Density-matrix bounds for H₂PCH⁺ as it twists about C–P, (5e, 5o)

The model geometry is planar Cs, with these bond lengths in Å: C–P 1.61; C–H1 1.08; P–H2 1.40; P–H3 1.41. Angles: H2–P–C 119°, H3–P–C 122°, H1–C–P 159°. Dihedral: H2–P–C–H1 180°. From there the two halves turn rigidly about C–P, until the dihedral H1–C–P–H2 is θ = 180°, 160°, 140°, 125°, 110°, 100° and 90°. At each point H is the Coulomb Hamiltonian of 5 electrons in the 5 natural orbitals of a doublet CASSCF/def2-SVP solution, with 9 inner orbitals kept full. This finite model is defined by its integrals in double precision, and its lower bounds say nothing about the continuum.

Orbitals at 180° (main atomic weights):
1: σ(C–P); P 3p 32%, C 2p 31%, C 2s 22%
2: π(C–P); P 3p 56%, C 2p 43%
3: C 2p
4: π*(C–P); C 2p 56%, P 3p 43%
5: σ*(C–P); C 2s 25%, P 3p 25%, P 3s 24%

E(θ) is H's lowest doublet eigenvalue, in millihartree (mEh) from −379.811 hartree. The correlation energy will mean its depth below Φ, the high-spin determinant of these orbitals with most weight in that state. How do the lower bounds hold up along this path, and what do they prove about its shape?

Energy bounds are rounded outwards (lower ones down, upper ones up). The gaps and percentages that follow come from the printed numbers.

⟨H⟩ is linear in the one- and two-electron density matrices (the moments), so its minimum under conditions that every state obeys is a lower bound, here certified in interval arithmetic. The minimizing moments are called the optimum. With annihilators a, occupations n = a†a and their total N, ⟨B†B⟩ ≥ 0 for any linear combination B of monomials aa (D), a†a† (Q) or a†a (G). For aaa (T1) or a†aa (T2), the three-electron terms cancel in ⟨B†B + BB†⟩ ≥ 0. With S_z = S = 1/2, the sum rules are ⟨X(N↑ − 3)⟩ = ⟨X(N↓ − 2)⟩ = ⟨XS₊⟩ = 0 for X = 1 or a†a.

Full CI gives the trial state Ψ, which is numerically exact, so the gaps below are the lower bounds' own slack.
θ | natural occupations | weight of Φ | correlation energy | E ≤
180° | 1.98 1.89 1.00 0.11 0.02 | 0.93 | 57.5 | −57.169
160° | 1.98 1.89 1.00 0.11 0.02 | 0.93 | 57.7 | −56.596
140° | 1.98 1.89 1.00 0.11 0.02 | 0.92 | 58.3 | −55.107
125° | 1.98 1.88 1.00 0.11 0.02 | 0.92 | 58.8 | −53.760
110° | 1.98 1.88 1.00 0.12 0.02 | 0.92 | 59.3 | −52.604
100° | 1.98 1.88 1.00 0.12 0.02 | 0.92 | 59.5 | −52.105
90° | 1.98 1.88 1.00 0.12 0.02 | 0.92 | 59.6 | −51.906

Lower bounds, with each gap as a share of the correlation energy:
θ | DQ | DQG | DQG+T1 | DQG+T1+T2
180° | −150.2 (162%) | −59.53 (4.1%) | −57.604 (0.76%) | −57.207 (0.066%)
160° | −149.5 (161%) | −58.97 (4.1%) | −57.030 (0.75%) | −56.633 (0.064%)
140° | −147.7 (159%) | −57.53 (4.2%) | −55.537 (0.74%) | −55.143 (0.062%)
125° | −146.1 (157%) | −56.22 (4.2%) | −54.186 (0.72%) | −53.795 (0.060%)
110° | −144.7 (155%) | −55.09 (4.2%) | −53.024 (0.71%) | −52.637 (0.056%)
100° | −144.1 (155%) | −54.60 (4.2%) | −52.521 (0.70%) | −52.137 (0.054%)
90° | −143.8 (154%) | −54.41 (4.2%) | −52.318 (0.69%) | −51.936 (0.050%)
mean seconds | 0.1 | 0.3 | 0.4 | 2.2

Next is the DQG optimum, uncertified. An eigenvalue is the least value of a condition's mean square over B with coefficients of norm 1 (– if above −10⁻⁵).
θ | DQG gap | largest difference from Ψ's occupations | T1 eigenvalue | T2 eigenvalue | gap closed by T1
180° | 2.361 | 0.0077 | −0.0045 | −0.0066 | 82%
160° | 2.374 | 0.0078 | −0.0045 | −0.0066 | 82%
140° | 2.423 | 0.0080 | −0.0045 | −0.0066 | 82%
125° | 2.46 | 0.0082 | −0.0045 | −0.0067 | 83%
110° | 2.486 | 0.0085 | −0.0044 | −0.0067 | 83%
100° | 2.495 | 0.0086 | −0.0044 | −0.0067 | 83%
90° | 2.504 | 0.0086 | −0.0044 | −0.0067 | 84%

At 180°, Ψ has the leading weights |22100⟩ 0.927, |20120⟩ 0.039, |21110⟩ 0.014 (digits are occupations of that point's natural orbitals, in order). The DQG optimum violates T2, for example on orbitals 1 [σ(C–P)], 3 [C 2p] and 5 [σ*(C–P)]. Take B₁ = a†₃↑a₁↓a₁↑ and B₂ = a†₃↓a₅↓a₁↓ (braces are anticommutators).
rounded mean of | Ψ | DQG
{B₁†, B₁} = n₁↑n₁↓(1−n₃↑) + (1−n₁↑)(1−n₁↓)n₃↑ = n₃↑ + n₁↑n₁↓ − n₁↑n₃↑ − n₁↓n₃↑ | 0.0140 | 0.0138
{B₂†, B₂} = n₁↓(1−n₃↓)n₅↓ + (1−n₁↓)n₃↓(1−n₅↓) | 0.0035 | 0.0018
{B₁†, B₂} = −[n₁↓ + (1−n₁↓)]a†₁↑a†₃↓a₅↓a₃↑ = −a†₁↑a†₃↓a₅↓a₃↑ | 0.0055 | 0.0070
In the last column the cross term's size exceeds the Cauchy–Schwarz limit √(0.0138×0.0018) = 0.0050. For B = B₁ − 2B₂, ⟨B†B + BB†⟩ = 0.0138 + 4×0.0018 − 4×0.0070 = −0.0070, against 0.0060 in Ψ. Alone, this 2×2 block gives E ≥ −59.45, closing 3.4% of the gap.

That optimum also violates T1, for example on orbitals 1 [σ(C–P)], 3 [C 2p] and 5 [σ*(C–P)]. Take B₁ = a₅↓a₅↑a₃↑ and B₂ = a₅↑a₃↓a₁↑.
rounded mean of | Ψ | DQG
{B₁†, B₁} = n₃↑n₅↑n₅↓ + (1−n₃↑)(1−n₅↑)(1−n₅↓) = 1 − n₃↑ − n₅↑ − n₅↓ + n₃↑n₅↑ + n₃↑n₅↓ + n₅↑n₅↓ | 0.0144 | 0.0155
{B₂†, B₂} = n₁↑n₃↓n₅↑ + (1−n₁↑)(1−n₃↓)(1−n₅↑) | 0.0027 | 0.0012
{B₁†, B₂} = −[n₅↑ + (1−n₅↑)]a†₃↑a†₅↓a₃↓a₁↑ = −a†₃↑a†₅↓a₃↓a₁↑ | 0.0055 | 0.0070
In the last column the cross term's size exceeds the Cauchy–Schwarz limit √(0.0155×0.0012) = 0.0043. For B = B₁ − 2B₂, ⟨B†B + BB†⟩ = 0.0155 + 4×0.0012 − 4×0.0070 = −0.0077, against 0.0032 in Ψ. Alone, this 2×2 block gives E ≥ −59.46, closing 3.0% of the gap.

At 90°, where the DQG gap is largest in mEh, Ψ has the leading weights |22100⟩ 0.920, |20120⟩ 0.045, |21110⟩ 0.017. The DQG optimum violates T2, for example on orbitals 1 [σ(C–P)], 3 [C 2p] and 5 [σ*(C–P)]. Take B₁ = a†₃↑a₁↓a₁↑ and B₂ = a†₃↓a₅↓a₁↓.
rounded mean of | Ψ | DQG
{B₁†, B₁} = n₁↑n₁↓(1−n₃↑) + (1−n₁↑)(1−n₁↓)n₃↑ = n₃↑ + n₁↑n₁↓ − n₁↑n₃↑ − n₁↓n₃↑ | 0.0155 | 0.0154
{B₂†, B₂} = n₁↓(1−n₃↓)n₅↓ + (1−n₁↓)n₃↓(1−n₅↓) | 0.0035 | 0.0015
{B₁†, B₂} = −[n₁↓ + (1−n₁↓)]a†₁↑a†₃↓a₅↓a₃↑ = −a†₁↑a†₃↓a₅↓a₃↑ | −0.0059 | −0.0077
In the last column the cross term's size exceeds the Cauchy–Schwarz limit √(0.0154×0.0015) = 0.0048. For B = B₁ + 2B₂, ⟨B†B + BB†⟩ = 0.0154 + 4×0.0015 − 4×0.0077 = −0.0094, against 0.0059 in Ψ. Alone, this 2×2 block gives E ≥ −54.26, closing 6.0% of the gap.

That optimum also violates T1, for example on orbitals 1 [σ(C–P)], 3 [C 2p] and 5 [σ*(C–P)]. Take B₁ = a₃↓a₁↓a₁↑ and B₂ = a₅↓a₃↑a₁↓.
rounded mean of | Ψ | DQG
{B₁†, B₁} = n₁↑n₁↓n₃↓ + (1−n₁↑)(1−n₁↓)(1−n₃↓) = 1 − n₁↑ − n₁↓ − n₃↓ + n₁↑n₁↓ + n₁↑n₃↓ + n₁↓n₃↓ | 0.0155 | 0.0152
{B₂†, B₂} = n₁↓n₃↑n₅↓ + (1−n₁↓)(1−n₃↑)(1−n₅↓) | 0.0035 | 0.0016
{B₁†, B₂} = −[n₁↓ + (1−n₁↓)]a†₁↑a†₃↓a₅↓a₃↑ = −a†₁↑a†₃↓a₅↓a₃↑ | −0.0059 | −0.0077
In the last column the cross term's size exceeds the Cauchy–Schwarz limit √(0.0152×0.0016) = 0.0049. For B = B₁ + 2B₂, ⟨B†B + BB†⟩ = 0.0152 + 4×0.0016 − 4×0.0077 = −0.0092, against 0.0059 in Ψ. Alone, this 2×2 block gives E ≥ −54.32, closing 3.6% of the gap.

One point's lower bound and another's upper bound enclose E(90°) − E(180°), which the trial energies put at 5.263.
conditions | at least | at most | width over that
DQG | −54.41 − (−57.169) = 2.759 | −51.906 − (−59.53) = 7.624 | 92%
DQG+T1 | −52.318 − (−57.169) = 4.851 | −51.906 − (−57.604) = 5.698 | 16%
DQG+T1+T2 | −51.936 − (−57.169) = 5.233 | −51.906 − (−57.207) = 5.301 | 1.3%
DQG+T1 proves that 180° is the lowest of these points in this orbital space, whereas DQG cannot rule out 160° or 140°.